Bose–Hubbard model on the chain at fixed chemical potential: moment bootstrap

Each site of the infinite chain holds any number of bosons, n = b†b. A site has 2 neighbours.
H = −Σ_⟨ij⟩ (b_i†b_j + h.c.) + ¾ Σ n_i(n_i − 1) − Σ n_i.
Bound e, the lowest energy per site over all particle numbers.

Bounds and proved ranges are rounded outwards (lower ends down, upper ends up). Gaps come from the rounded bounds.

For a first lower bound, dropping (b_i − b_j)†(b_i − b_j) ≥ 0 from every bond leaves ¾n(n − 1) − 3n on each site. For n = 0, 1, 2, … this convex function starts 0, −3, −9/2, −9/2, −3, so e ≥ −9/2.

Trial states give the upper bounds −3.5409 from a mean-field product with ⟨n⟩ = 2.26 and |⟨b⟩| = 1.45; −3.6237 from a product of clusters of 4 sites; −3.6596, −3.6793, −3.6815 and −3.6817 from matrix-product states of bond dimension 2, 4, 8 and 12.

The bootstrap works with the moments of a large periodic lattice's ground state, which stays a ground state when averaged over the space group, complex conjugation and the global phase. Let 1 be a neighbour of site 0, and average over the choices. Then
e = −⟨n⟩ + ¾⟨b†²b²⟩ − 2⟨b₀†b₁⟩.
Minimizing this under constraints that the ground state obeys gives a lower bound. For any operators O, the matrix ⟨O†O′⟩ is positive (positivity), and ⟨[H, O]⟩ = 0 (stationarity). As no O can lower the energy, the matrix G(O, O′) = ½⟨O†[H, O′] + O′†[H, O]⟩ is positive too (stability). For example,
G(b, b) = ⟨n⟩ − (3/2)⟨b†²b²⟩ + 2⟨b₀†b₁⟩
G(b†, b†) = −1 + 2⟨n⟩ + (3/2)⟨b†²b²⟩ − 2⟨b₀†b₁⟩
G(n, n) = 2⟨b₀†b₁⟩
G(b², b²) = ½⟨b†²b²⟩ − 3⟨b†³b³⟩ + 4⟨b₀†²b₀b₁⟩
G(b†b², b†b²) = −½⟨b†²b²⟩ − (7/2)⟨b†³b³⟩ − (3/2)⟨b†⁴b⁴⟩ + 4⟨b₀†²b₀b₁⟩ + 2⟨b₀†³b₀²b₁⟩
G(b†², b†²) = −1 + 16⟨n⟩ + (35/2)⟨b†²b²⟩ + 3⟨b†³b³⟩ − 8⟨b₀†b₁⟩ − 4⟨b₀†²b₀b₁⟩
G(b, b†b²) = −½⟨b†²b²⟩ − (3/2)⟨b†³b³⟩ + 2⟨b₀†²b₀b₁⟩

The first rung is positivity for the operators 1, b₀², b₀³, and b, b† and n on site 0 and its 2 neighbours. Later rungs add stationarity and stability, which grow with the moments in use, and these groups of operators with their adjoints (not counting any that the first rung has):
hops (16 operators): b_i†b_j, n_j on bonds with an end within two steps
far (24 operators): b within seven steps
two-step (6 operators): b_i†b_k for two-step paths that contain site 0
cubics (70 operators): b_i, n_i b_i, n_i b_j, b_i†b_j² on the hops' bonds
pairs (25 operators): b_i², b_i b_j there
quartics (37 operators): b_i†²b_i², b_i†²b_i b_j, n_i n_j there
integers: ⟨O†(n₀ − m)(n₀ − m − 1)O′⟩ is positive, for m = 0…3 and O of degree 2 or less
Each dual certificate is checked in interval arithmetic. Its residual is controlled by a priori bounds ⟨b†ᵏbᵏ⟩ ≤ 3.0, 6.0, 11, 21, … for k = 1, 2, …, which follow from G(bᵏ, bᵏ) ≥ 0.

Each row keeps the earlier constraints. Where there was a choice, the first column shows the gap that each candidate would leave, and the best was taken. Gaps to −3.6817 are relative to the size of the best trial state's hopping energy, which is 4.32.
gap if added | added | moments | largest matrix | e ≥ | gap | seconds (other candidates excluded)
– | first rung | 7 | 4 | −4.6876 | 23% | 0.02
– | stationarity and stability | 10 | 4 | −4.6876 | 23% | 0.03
hops 2.8%, far 23%, two-step 14%, cubics 7.4%, pairs 23%, quartics 18%, integers 19% | hops | 65 | 20 | −3.8041 | 2.8% | 0.06
far 2.8%, two-step 2.3%, cubics 1.4%, pairs 2.1%, quartics 1.2%, integers 2.8% | quartics | 200 | 57 | −3.7332 | 1.2% | 0.2
far 1.1%, two-step 1.0%, cubics 0.82%, pairs 1.2%, integers 1.1% | cubics | 656 | 57 | −3.7171 | 0.82% | 1
far 0.72%, two-step 0.77%, pairs 0.82%, integers 0.82% | far | 761 | 57 | −3.7127 | 0.72% | 2
two-step 0.65%, pairs 0.72%, integers 0.72% | two-step | 813 | 63 | −3.7096 | 0.65% | 2
pairs 0.65%, integers 0.64% | integers | 883 | 63 | −3.7095 | 0.64% | 3
– | pairs | 956 | 63 | −3.7095 | 0.64% | 3
The last rung has 93 stationarity equations. Its gap is 1.6% without stability, 0.98% without cubics, 0.94% without hops, 0.88% without quartics, 0.77% without far, 0.72% without two-step, 0.67% without stationarity, 0.65% without integers and still 0.64% without pairs.

Some optimal moments of the first and last rungs follow. They are uncertified, and quantities at an optimum use their unrounded values. Extremizing a moment on the last rung, with the energy held below the best trial state's, proves a range for it. A dash marks a first-rung moment that isn't in e.
moment | first rung | last rung | proved range
⟨n⟩ | 2.50 | 2.30 | 2.21 to 2.39
⟨b†²b²⟩ | 3.75 | 3.92 | 3.60 to 4.25
⟨b₀†b₁⟩ | 2.50 | 2.17 | 2.08 to 2.25
⟨n₀n₁⟩ | – | 4.98 | 4.61 to 5.37
⟨b†³b³⟩ | – | 4.69 | 4.05 to 5.34
At the last optimum, G(b, b†b²)² ≤ G(b, b) G(b†b², b†b²) reads 0.582² ≤ 0.773 × 4.39. The density is strictly between 2 and 3, which excludes a Mott insulator of integer filling. Maximizing e under the same constraints, with no trial state, gives e ≤ −1.6300. In all, −3.7095 ≤ e ≤ −3.6817. Fitted to the last rung's moments, the operator A ≈ b₀ + 0.24n₀b₀ − 0.71 Σ_j b_j + 0.052n₀ Σ_j b_j − 0.068 Σ_j n_j b_j has ⟨A†A⟩ = 0.0034 before rounding, against 2.3 for its first term alone, so its square is a nearly tight constraint.

With stationarity, stability, hops, quartics and cubics added, at other chemical potentials:
coefficient of Σ n | e ≥ | trial state's e | ⟨n⟩
−1/4 | −2.187 | −2.154 | 1.66 to 1.88
−5/8 | −2.903 | −2.870 | 1.93 to 2.14
−11/8 | −4.629 | −4.589 | 2.44 to 2.66
−7/4 | −5.636 | −5.590 | 2.70 to 2.91